Inner projections for two charged anyons with statistics parameter 2/3 in a trap

Two anyons in a plane gain the phase exp(iπα), α = 2/3, on exchange, and their wavefunction vanishes at contact. They have H = ½(p₁² + p₂² + r₁² + r₂²) + V in oscillator units, with V = 0.3/r at distance r. E is the lowest level with relative angular momentum α and an unexcited centre of mass.

Bounds are rounded outwards (lower ones down, upper ones up). Gaps come from the printed numbers.

Write the state as f(r) times the free r^(2/3) exp(−r²/4). On f, H = 8/3 + K + V, and means ⟨…⟩ have the weight r^(7/3) exp(−r²/2). Here Krᵏ = k rᵏ − k(k + 4/3) rᵏ⁻², so Kr = −(7/3)/r + r and Kr² = −20/3 + 2r². Its levels are 0, 2, 4, … ⟨Krᵏ⟩ = 0 and ⟨r⟩ = μ = √2 Γ(13/6)/Γ(5/3) ≈ 1.695560 give ⟨r⁻¹⟩ = (3/7)μ, ⟨r²⟩ = 10/3, ⟨r³⟩ = (13/3)μ, ⟨r⁴⟩ = 160/9 and ⟨r⁵⟩ = (247/9)μ.

Schwarz's inequality gives V ≥ |g⟩⟨g|/⟨g²/V⟩ for any g. Choosing g = (K − ε)f makes this weaker repulsion solvable: it lifts as many of K's levels above ε as the quadratic form G = ⟨fg⟩ + ⟨g²/V⟩ has negative directions. Try f = 1 + (9/70)r, with Kf = −(3/10)/r + (9/70)r and 1/V = r/0.3:
⟨f²⟩ = ⟨1 + (9/35)r + (81/4900)r²⟩ = 1 + (9/35)μ + 27/490 = 517/490 + (9/35)μ
⟨f Kf⟩ = ⟨−(3/10)/r − 27/700 + (9/70)r + (81/4900)r²⟩ = −(9/70)μ − 27/700 + (9/70)μ + 27/490 = 81/4900
⟨rf²⟩ = ⟨r + (9/35)r² + (81/4900)r³⟩ = μ + 6/7 + (351/4900)μ = 6/7 + (5251/4900)μ
⟨rf Kf⟩ = ⟨−3/10 − (27/700)r + (9/70)r² + (81/4900)r³⟩ = −3/10 − (27/700)μ + 3/7 + (351/4900)μ = 9/70 + (81/2450)μ
⟨r(Kf)²⟩ = ⟨(9/100)/r − (27/350)r + (81/4900)r³⟩ = (27/700)μ − (27/350)μ + (351/4900)μ = (81/2450)μ.
So G ≈ 0.20339 − 2.7220ε + 8.9139ε², negative from 0.130 to 0.175. Hence E − 8/3 ≥ 0.174. This f has the exact cusp, so (K + V)f = 27/700 + (9/70)r, with mean 0.21466 and variance 0.00315. Temple's bound with the free level 2 is 0.212.

At ε = 0.212, one level must be lifted:
f = 1 + 0.1r − 0.0081r²
g ≈ −0.233333/r − 0.158 + 0.0788r − 0.0144828r² (used unrounded)
⟨fg⟩ ≈ ⟨−0.23333/r − 0.18133 + 0.06489r − 0.005323r² − 0.0020866r³ + 0.00011731r⁴⟩ ≈ −0.27185
⟨g²/V⟩ ≈ ⟨0.18148/r + 0.24578 − 0.039364r − 0.060474r² + 0.035953r³ − 0.0076083r⁴ + 0.00069917r⁵⟩ ≈ 0.27077.
G ≈ −0.00108 < 0, so E − 8/3 ≥ 0.212. Bazley's projection on 1, 2, 4, 8 and 16 of K's eigenfunctions gives 0.176, 0.195, 0.2053, 0.2096 and 0.2115.

Building f from the first n of 1, r, r², …, with Rayleigh–Ritz in the same, encloses E − 8/3. Gaps are relative to V's shift of this level, about 0.213.
n | lower | upper | gap | time
2 | 0.2109 | 0.2133 | 1.1% | 8 ms
3 | 0.21296 | 0.21315 | 0.089% | 9 ms
4 | 0.213121 | 0.213137 | 0.0075% | 10 ms
6 | 0.21313591 | 0.21313605 | 6.6×10⁻⁵% | 20 ms
8 | 0.2131360434 | 0.2131360449 | 7.0×10⁻⁷% | 20 ms
So 2.8798027100 ≤ E ≤ 2.8798027116.